The transverse-field Ising model on an 11-site fragment of the body-centred cubic lattice, at Γ = 1

With Pauli matrices on 11 sites, H = C − Γ Σ Xᵢ and C = Σ J ZᵢZⱼ over 18 bonds:
J = 2 on 1–4, 3–6, 9–10
J = 1 on 2–4, 2–5, 2–7, 4–8, 5–8, 9–11
J = −1 on 1–5, 2–6, 3–7, 4–9, 5–9, 6–9, 7–9, 8–10, 8–11
Bound the lowest energy E₀.

Bounds are rounded outwards (lower ones down, upper ones up), and the values g(b) are rounded down before they are summed. Errors come from the printed bounds.

C is least, −17, in 2 configurations, such as {3,4,5,7,9} down, which frustrates 1–5, 6–9. So −17 − 11×1 = −28 ≤ E₀ ≤ −17. Give each site half of its bonds' energy, of size at most ½Σ|J|. Xᵢ anticommutes with that, so E₀ ≥ −√(1² + 1²) − 4×√(1² + 1.5²) − 4×√(1² + 2²) − √(1² + 2.5²) − √(1² + 3.5²) ≥ −23.903. That ignores frustration. Sharing out only 0.7C, and bounding the rest by C's minimum, E₀ ≥ −0.3×17 − √(1² + 0.7²) − 4×√(1² + 1.05²) − 4×√(1² + 1.4²) − √(1² + 1.75²) − √(1² + 2.45²) ≥ −23.665.

No off-diagonal element is positive, so E₀ ≥ min Hψ/ψ over configurations, for any ψ > 0 (Barta). Take ψ = r^(C/2) with r = 0.713. If flipping site i raises C by 2bᵢ, then Hψ/ψ = Σ g(bᵢ) with g(b) = −b/2 − 0.713ᵇ, which is at least −3.594 at b = 7, −2.685 at 5, −2.259 at 4, −1.863 at 3, −1.509 at 2, −1.213 at 1, −1 at 0, −0.903 at −1, −0.968 at −2, −1.259 at −3, −1.87 at −4, −2.927 at −5, −7.176 at −7. The worst configuration at each value of C:
C | configurations | down spins of the worst | Hψ/ψ
−17 | 2 | {3,4,5,7,9} | 2g(5) + 2g(4) + 3g(3) + 3g(2) + g(1) ≥ −21.217
−15 | 4 | {1,3,4,5,7,9} | g(5) + 3g(4) + 3g(3) + 2g(2) + g(1) + g(−1) ≥ −20.185
−13 | 18 | {3…7,9} | g(7) + g(5) + g(4) + 2g(3) + 3g(2) + g(1) + g(−1) + g(−2) ≥ −19.875
−11 | 26 | {4,5,7,9} | 2g(5) + 2g(4) + g(3) + 2g(2) + 2g(1) + g(−2) + g(−3) ≥ −19.422
−9 | 74 | {1,4,5,7,9} | g(5) + 3g(4) + g(3) + g(2) + 2g(1) + g(−1) + g(−2) + g(−3) ≥ −18.39
−7 | 134 | {3,5,7,9} | 4g(3) + 5g(2) + g(−3) + g(−5) ≥ −19.183
−5 | 182 | {5,6,7,9} | g(5) + g(3) + 4g(2) + 2g(1) + g(0) + g(−3) + g(−5) ≥ −18.196
−3 | 286 | {2,4,5,7,9} | g(5) + g(4) + 2g(3) + g(2) + g(1) + g(0) + g(−1) + g(−3) + 2g(−4) ≥ −18.294
−1 | 298 | {4,5,6,7} | g(4) + g(3) + g(2) + 2g(1) + 3g(0) + 2g(−1) + g(−7) ≥ −20.039
1 | 298 | {3…7} | g(4) + g(3) + g(2) + 2g(1) + 2g(0) + 2g(−1) + g(−4) + g(−7) ≥ −20.909
3 | 286 | {1,3…7} | g(4) + 2g(2) + g(1) + g(0) + 4g(−1) + g(−4) + g(−7) ≥ −20.148
5 | 182 | {1,2,4,5,6,7} | g(4) + g(2) + g(1) + 2g(0) + 2g(−1) + g(−2) + 2g(−3) + g(−7) ≥ −19.449
7 | 134 | {4…8} | g(2) + 3g(1) + g(0) + g(−1) + 2g(−2) + g(−3) + g(−4) + g(−7) ≥ −19.292
9 | 74 | {3…8} | g(2) + 3g(1) + g(−1) + 2g(−2) + g(−3) + 2g(−4) + g(−7) ≥ −20.162
11 | 26 | {2,4…8} | g(2) + 2g(1) + g(−1) + 2g(−2) + 2g(−3) + 2g(−4) + g(−7) ≥ −20.208
13 | 18 | {1,2,4…8} | g(2) + g(1) + g(−1) + 3g(−2) + 2g(−3) + g(−4) + g(−5) + g(−7) ≥ −21.02
15 | 4 | {1…8} | 3g(−1) + 4g(−2) + g(−3) + g(−4) + g(−5) + g(−7) ≥ −19.813
17 | 2 | {1,2,4,5,7,8} | g(−1) + 3g(−2) + 3g(−3) + 2g(−4) + 2g(−5) ≥ −17.178
So Barta's bound is E₀ ≥ −21.217.

The eigenvector certifies −19.17650 ≤ E₀ ≤ −19.17649. It has mean X ≈ 0.40, and weight ≈ 0.57 on the 2 minima of C. Optimized Barta and Rayleigh bounds, with sizes counted after symmetry, and errors from that upper end relative to the 2.17649 that it gains below −17:
  log ψ ∝ C (1 parameter): −21.198 (93%) and −18.437 (34%)
  a weight per bond (18 parameters, 0.2 s): −20.444 (58%) and −18.926 (12%)
  + ZᵢZⱼ at distance 2 (41 parameters, 1 s): −19.417 (11%) and −19.090 (4.0%)
  + all ZᵢZⱼ (55 parameters, 0.2 s): −19.365 (8.7%) and −19.112 (3.0%)
  + any function of each bᵢ (70 parameters, 2 s): −19.239 (2.9%) and −19.156 (0.94%)
Minimizing ⟨H⟩ subject only to ⟨O†O⟩ ≥ 0 needs no enumeration. It gives −19.670 (23%; 176 moments) with O spanned by 1 and single Paulis, −19.664 (22%; 424 moments, 0.1 s) with bond ZZ too and −19.193 (0.76%; 2773 moments, 7 s) with all bond strings.

The two simple lower bounds at other fields, each retuned, with wC shared out among the sites and the rest bounded by C's minimum:
Γ | w | anticommutation ≥ | r | Barta ≥ | E₀ ≤
0.25 | 0.2 | −18.68 | 0.562 | −17.59 | −17.13
3 | 1 | −39.52 | 0.8574 | −37.89 | −35.37
10 | 1 | −112.20 | 0.9517 | −111.58 | −110.67